Quantum Max Cut on a 4-regular graph with 9 vertices and 18 edges, with weights

On 9 qubits, hᵢⱼ = (1 − SWAPᵢⱼ)/2 projects on a singlet. Bound the top eigenvalue λ of Σ w hᵢⱼ over the 18 edges:
w = 3 on 1–2, 2–3, 4–6, 5–6, 7–8, 7–9
w = 2 on 1–4, 1–5, 2–7, 2–8, 3–4, 3–9, 5–8, 6–7, 6–9
w = 1 on 1–3, 4–5, 8–9

Bounds are rounded outwards (lower ones down, upper ones up). Percentages come from the printed bounds, and the share of λ that the matching achieves is rounded down.

Any state's score bounds λ from below. A maximum cut, {1,3,6,7,8} | {2,4,5,9}, misses 1–3, 4–5, 6–7, 7–8, and scores 32/2 as a product state. Singlets on the matching 1–4, 2–3, 5–6, 7–9 leave 1/4 on the other edges, and score 11 + 28/4 = 18.

From above, a star of d edges has Σh ≤ (d+1)/2, so the positive parts of 2⟨h⟩ − 1 form a fractional matching. Its dual, yᵢ + yⱼ ≥ w with y = 2 on {2,6,7} and 1 on {1,3,4,5,8,9}, gives λ ≤ (39 + 12)/2 = 25.5.

Squares of Hermitian operators are nonnegative, and expand by h² = h and {hᵢⱼ, hᵢₖ} = (hᵢⱼ + hᵢₖ − hⱼₖ)/2. Images are under (1 4)(2 6)(3 5)(8 9).
  (3 − 2h₁₂ − (h₁₄ + h₁₅))² = 9 − 6h₁₂ − 3.5(h₁₄ + h₁₅) − (h₂₄ + h₂₅) − 0.5h₄₅, weight 20, 2 images
  (4 − 3h₁₂ − 2h₁₄ − h₁₅)² = 16 − 10.5h₁₂ − 8h₁₄ − 4.5h₁₅ − 3h₂₄ − 1.5h₂₅ − h₄₅, weight 4, 2 images
  (6 − 2h₁₅ − 3h₅₆ − 4h₅₈)² = 36 − 13h₁₅ − 18h₅₆ − 22h₅₈ − 3h₁₆ − 4h₁₈ − 6h₆₈, weight 9, 2 images
  (3 − 2(h₁₂ + h₁₃ + h₂₃))² = 9 − 6(h₁₂ + h₁₃ + h₂₃), weight 24, 2 images
  (3 − 2(h₂₇ + h₂₈ + h₇₈))² = 9 − 6(h₂₇ + h₂₈ + h₇₈), weight 34, 2 images
  (3 − 2(h₇₈ + h₇₉ + h₈₉))² = 9 − 6(h₇₈ + h₇₉ + h₈₉), weight 17
The weighted sum is ≥ 0, with constant 2×20×9 + 2×4×16 + 2×9×36 + 2×24×9 + 2×34×9 + 17×9 = 2333. Dropping non-edges, each coefficient of −h should reach 102w:
  1–2, 4–6: 20×6 + 4×10.5 + 24×6 = 306
  1–3, 4–5: 20×0.5 + 4×1 + 24×6 = 158
  1–4: 2×20×3.5 + 2×4×8 = 204
  1–5, 3–4: 20×3.5 + 4×4.5 + 9×13 = 205
  2–3, 5–6: 9×18 + 24×6 = 306
  2–7, 6–7: 34×6 = 204
  2–8, 6–9: 34×6 = 204
  3–9, 5–8: 9×22 = 198, short by 6 each
  7–8, 7–9: 34×6 + 17×6 = 306
  8–9: 17×6 = 102
Since h ≤ 1, λ ≤ (2333 + 12)/102 < 22.9902.

Diagonalization certifies 21.02690 ≤ λ ≤ 21.02691. Measured from the lower end, the stars are 21% off and these squares 9.3%. At level k of a hierarchy, a semidefinite program finds the best sum of squares of degree-k polynomials in Paulis or swaps:
  Pauli level 1 (20 moments): λ ≤ 29.9805, 43% off
  swap level 1 (218 moments): λ ≤ 21.7548, 3.5% off
  Pauli level 2 (218 moments, 0.1 s): λ ≤ 21.4559, 2.0% off
  swap level 1 plus products of two edges (891 moments, 2 s): λ ≤ 21.02691, <0.001% off

Uncertified ⟨h⟩ at swap level 1 (in brackets, the top eigenstate), for one edge of each symmetry class: 0.69 (0.62) on 1–2, 0.07 (0.03) on 1–3, 0.65 (0.66) on 1–4, 0.59 (0.62) on 1–5, 0.68 (0.76) on 2–3, 0.37 (0.36) on 2–7, 0.41 (0.33) on 2–8, 0.65 (0.50) on 3–9, 0.64 (0.67) on 7–8, 0.18 (0.13) on 8–9. The relaxation puts 12.246 on the 36 pairs within {1…9}, where a total spin ≥ 1/2 allows (9 − 1)(9 + 3)/8 = 12. That constraint alone gives 21.4608, closing 40% of the gap.

Total spin 9/2 scores 0. For each lower total spin S, the top eigenvalue, and its bound from swap level 1 with ⟨hS²⟩ = S(S+1)⟨h⟩ imposed:
  S = 7/2, irrep [8,1], dimension 9 − 1 = 8: x/2 ≈ 7.595, where x⁴ − 37x³ + 485x² − 2687x + 5350 = 0; bound 7.717
  S = 5/2, irrep [7,2], dimension 36 − 9 = 27: 14.134; bound 14.423
  S = 3/2, irrep [6,3], dimension 84 − 36 = 48: 18.281; bound 18.871
  S = 1/2, irrep [5,4], dimension 126 − 84 = 42: 21.027; bound 21.440
Only S = 1/2 has a bound reaching λ.

By the printed squares alone, the matching achieves 18/22.9902 ≥ 78.2% of λ.